H₄³⁺ as two crossed pairs: a two-sided bound from Temple's inequality, with the next level bounded by Sturmians

An electron moves around these fixed nuclei, with positions (x, y, z) in bohr:
  1: charge 1 at (0.3, 0, 0.361)
  2: charge 1 at (0, 0.3, −0.361)
  3: charge 1 at (0, −0.3, −0.361)
  4: charge 1 at (−0.3, 0, 0.361)
E is the ground-state energy. In atomic units, without the constant repulsion between the nuclei, H = −∇²/2 + V, where V is the sum over the nuclei of −(charge)/(distance from the nucleus). Write Δ for ∇².
A variational calculation with many Gaussians gives E ≈ −4.2812 (computed). It guides the search, but the proof does not rely on it. The task is to bound E from both sides, without a basis set. Proved bounds are rounded outwards at each step, and the window comes from the printed bounds.

Let E₁ be the next level among states that are even in x and y, as the lowest one is. On these states (H − E)(H − E₁) ≥ 0, as no level lies between. For a trial state with mean ⟨H⟩ < E₁ and variance σ² = ⟨H²⟩ − ⟨H⟩², that gives
  ⟨H⟩ − σ²/(E₁ − ⟨H⟩) ≤ E ≤ ⟨H⟩ (Temple's inequality).
E₁ may be replaced by a proved lower bound that is still above ⟨H⟩, but not by a variational estimate, which is too high. So first bound E₁ from below.

Let T = (k² − ∇²)/2. By the Birman–Schwinger principle, H has as many levels below −k²/2 as −kT⁻¹V has eigenvalues above k. For one nucleus of charge Z, that operator's eigenvalues are Z/n, and its eigenfunctions are the Sturmians of shell n, which are hydrogen-like orbitals that all have the exponent k. Keep the shells n ≤ N on each nucleus, and raise its other eigenvalues to Z/(N + 1). In the inner product ⟨f|T|g⟩, that gives
  −kT⁻¹V ≤ C + F,
where the number C is the sum of Z/(N + 1) over the nuclei, and F is the sum of Z(1/n − 1/(N + 1)) times the projection on each shell that is kept. F has finite rank, so its eigenvalues are those of a small matrix of the Sturmians' overlaps. These are polynomials times exponentials, such as (1 + kR) exp(−kR) for two 1s Sturmians a distance R apart. If C plus F's second largest eigenvalue on these states is at most k, then E₁ ≥ −k²/2. Here are the smallest such k, rounded up, as shells are added:
  N | size of the matrix | C | k | F's two largest eigenvalues | −k²/2, rounded down
  1 | 2 | 2.000 | 2.39 | 1.196, 0.384 | −2.9
  2 | 8 | 1.333 | 2.11 | 1.916, 0.771 | −2.3
One more step, not shown, raises the bound by less than 5% of its distance from the computed E, so it is not kept. At k = 2.11, the condition was verified in interval arithmetic, which proves E₁ ≥ −2.3.

Terms that are alike share a coefficient, and are written as sums:
  Σ is over all the nuclei
  Σ_K is over the pairs (1, 4) and (2, 3), 0.60 apart
  Σ_L is over the pairs (1, 2), (1, 3), (2, 4) and (3, 4), 0.84 apart
  Σ_T is over the triples (1, 2, 3), (2, 1, 4), (3, 1, 4) and (4, 2, 3)
Inside a sum, a, b and d are the electron's distances from the first, second and third nucleus. So |∇a| = 1 and Δa = 2/a, and c = ∇a·∇b is the cosine of the angle between the directions to the two nuclei. Also r² = x² + y² + z².

Now take ψ = P, with P a combination of Slater-like functions, so that Hψ = VP − ΔP/2. The variance is the mean square of Hψ/ψ − ⟨H⟩, the deviation of the local energy. The tables of regions show where that is large, but do not steer the search. Each round scans a fixed list of functions, with exponents and constants sized from the variational calculation, skipping any that are nearly combinations of those in use. Of the candidates that do not raise ⟨H⟩ too far, it keeps the one that gives the least σ². The others shown are sampled afterwards, favouring a low σ² or ⟨H⟩ but leaving out near-ties with the one kept. These rounds are only computed, and the last state is then treated rigorously.

Using the computed E, draw an exponent at random near 0.9√(−2E), and round it. Start with equal orbitals on all the nuclei, P = Σ(exp(−2.6a)).
Then ⟨H⟩ ≈ −4.22 and σ² ≈ 2.8. Temple's correction is about 2.8/1.9 ≈ 1.5.

Round 1. The variance comes from these regions:
  region | probability | share of σ² | mean deviation there
  within 0.2 of a nucleus | 8% | 82% | 3
  in between | 85% | 18% | −0.3
  over 1 from every nucleus | 7% | under 0.5% | 0.09
Some of the candidates have these Laplacians:
  f = Σ_K((a² − b²) exp(−4a) + (b² − a²) exp(−4b)), Δf = Σ_K((−24a + 8b²/a + 16a² − 16b² + 16bc) exp(−4a) + (8a²/b − 24b − 16a² + 16ac + 16b²) exp(−4b)).
  f = Σ_L(exp(−0.52a − 2.08b) + exp(−2.08a − 0.52b)), Δf = Σ_L((−1.04/a − 4.16/b + 0.2704(17 + 8c)) exp(−0.52a − 2.08b) + (−4.16/a − 1.04/b + 0.2704(17 + 8c)) exp(−2.08a − 0.52b)).
With the coefficients that minimize σ² for each of the 62 candidates, the results include:
  function | its coefficient | ⟨H⟩ | σ²
  Σ_K(exp(−2.6b)/(2 + a) + exp(−2.6a)/(2 + b)) | −1.3 | −4.1803 | 2.45
  Σ_K((a² − b²) exp(−4a) + (b² − a²) exp(−4b)) | 0.78 | −4.2370 | 0.770
  Σ_T(exp(−0.87a − 0.87b − 0.87d)) | 3.9 | −4.2796 | 0.0178
  Σ_L(exp(−0.52a − 2.08b) + exp(−2.08a − 0.52b)) | −2.3 | −4.2751 | 0.0717
Keep Σ_T(exp(−0.87a − 0.87b − 0.87d)). Rounded, P = Σ(exp(−2.6a)) + 4 Σ_T(exp(−0.87a − 0.87b − 0.87d)).
Then ⟨H⟩ ≈ −4.2796 and σ² ≈ 0.018. Temple's correction is about 0.018/2.0 ≈ 0.0090.

Round 2. The variance comes from these regions:
  region | probability | share of σ² | mean deviation there
  within 0.2 of a nucleus | 7% | 18% | 0.04
  in between | 86% | 69% | −0.02
  over 1 from every nucleus | 7% | 13% | 0.17
Some of the candidates have these Laplacians:
  f = Σ(a exp(−4a)), Δf = Σ((2/a − 16 + 16a) exp(−4a)).
  f = Σ_L((a² − b²) exp(−4a) + (b² − a²) exp(−4b)), Δf = Σ_L((−24a + 8b²/a + 16a² − 16b² + 16bc) exp(−4a) + (8a²/b − 24b − 16a² + 16ac + 16b²) exp(−4b)).
  f = Σ_K(b² exp(−2.6a) + a² exp(−2.6b)), Δf = Σ_K((6 − 5.2b²/a + 6.76b² − 10.4bc) exp(−2.6a) + (6 − 5.2a²/b + 6.76a² − 10.4ac) exp(−2.6b)).
  f = Σ(exp(−4a)), Δf = Σ((16 − 8/a) exp(−4a)).
  f = exp(−4√(1 + r²)), Δf = (16r²/(1 + r²) + 4r²/((1 + r²)√(1 + r²)) − 12/√(1 + r²)) exp(−4√(1 + r²)).
  f = Σ_L(b exp(−2.6a) + a exp(−2.6b)), Δf = Σ_L((2/b − 5.2b/a + 6.76b − 5.2c) exp(−2.6a) + (2/a − 5.2a/b + 6.76a − 5.2c) exp(−2.6b)).
With the coefficients that minimize σ² for each of the 61 candidates, the results include:
  function | its coefficient | ⟨H⟩ | σ²
  Σ(a exp(−4a)) | 0.54 | −4.2804 | 0.00577
  Σ_L((a² − b²) exp(−4a) + (b² − a²) exp(−4b)) | −0.16 | −4.2798 | 0.0165
  Σ_K(b² exp(−2.6a) + a² exp(−2.6b)) | no gain (meaning under about 1%)
  Σ(exp(−4a)) | −0.22 | −4.2794 | 0.00844
  exp(−4√(1 + r²)) | 38 | −4.2805 | 0.00935
  Σ_L(b exp(−2.6a) + a exp(−2.6b)) | 0.11 | −4.2789 | 0.0142
Keep Σ(a exp(−4a)). Rounded, P = Σ(exp(−2.6a)) + 2.7 Σ_T(exp(−0.87a − 0.87b − 0.87d)) + 0.5 Σ(a exp(−4a)).
Then ⟨H⟩ ≈ −4.2804 and σ² ≈ 0.0059. Temple's correction is about 0.0059/2.0 ≈ 0.0030.

Round 3. The variance comes from these regions:
  region | probability | share of σ² | mean deviation there
  within 0.2 of a nucleus | 7% | 10% | 0.07
  in between | 86% | 62% | −0.02
  over 1 from every nucleus | 7% | 28% | 0.14
With the coefficients that minimize σ² for each of the 60 candidates, the results include:
  function | its coefficient | ⟨H⟩ | σ²
  Σ_K((a² − b²) exp(−4a) + (b² − a²) exp(−4b)) | 0.040 | −4.28039 | 0.00565
  Σ_L((a² − b²) exp(−4a) + (b² − a²) exp(−4b)) | −0.034 | −4.28043 | 0.00561
  Σ_T(abd exp(−0.87a − 0.87b − 0.87d)) | −0.047 | −4.28094 | 0.00425
  exp(−4√(1 + r²)) | 22 | −4.28090 | 0.00307
Keep exp(−4√(1 + r²)). Rounded, P = Σ(exp(−2.6a)) + 2 Σ_T(exp(−0.87a − 0.87b − 0.87d)) + 0.4 Σ(a exp(−4a)) + 22 exp(−4√(1 + r²)).
Then ⟨H⟩ ≈ −4.2809 and σ² ≈ 0.0031. Temple's correction is about 0.0031/2.0 ≈ 0.0016.
One more round finds a smaller σ², but it is below the search's preset floor on σ², so that state is not kept, and the search stops.

For the last state kept, integration with interval arithmetic on boxes, with separate bounds at the nuclei and far away, gives −4.28103 ≤ ⟨H⟩ ≤ −4.28077 and σ² ≤ 0.00311. Temple's correction is at most 0.00311/1.98 ≤ 0.00158, which proves −4.28261 ≤ E ≤ −4.28077, a window of 0.0018.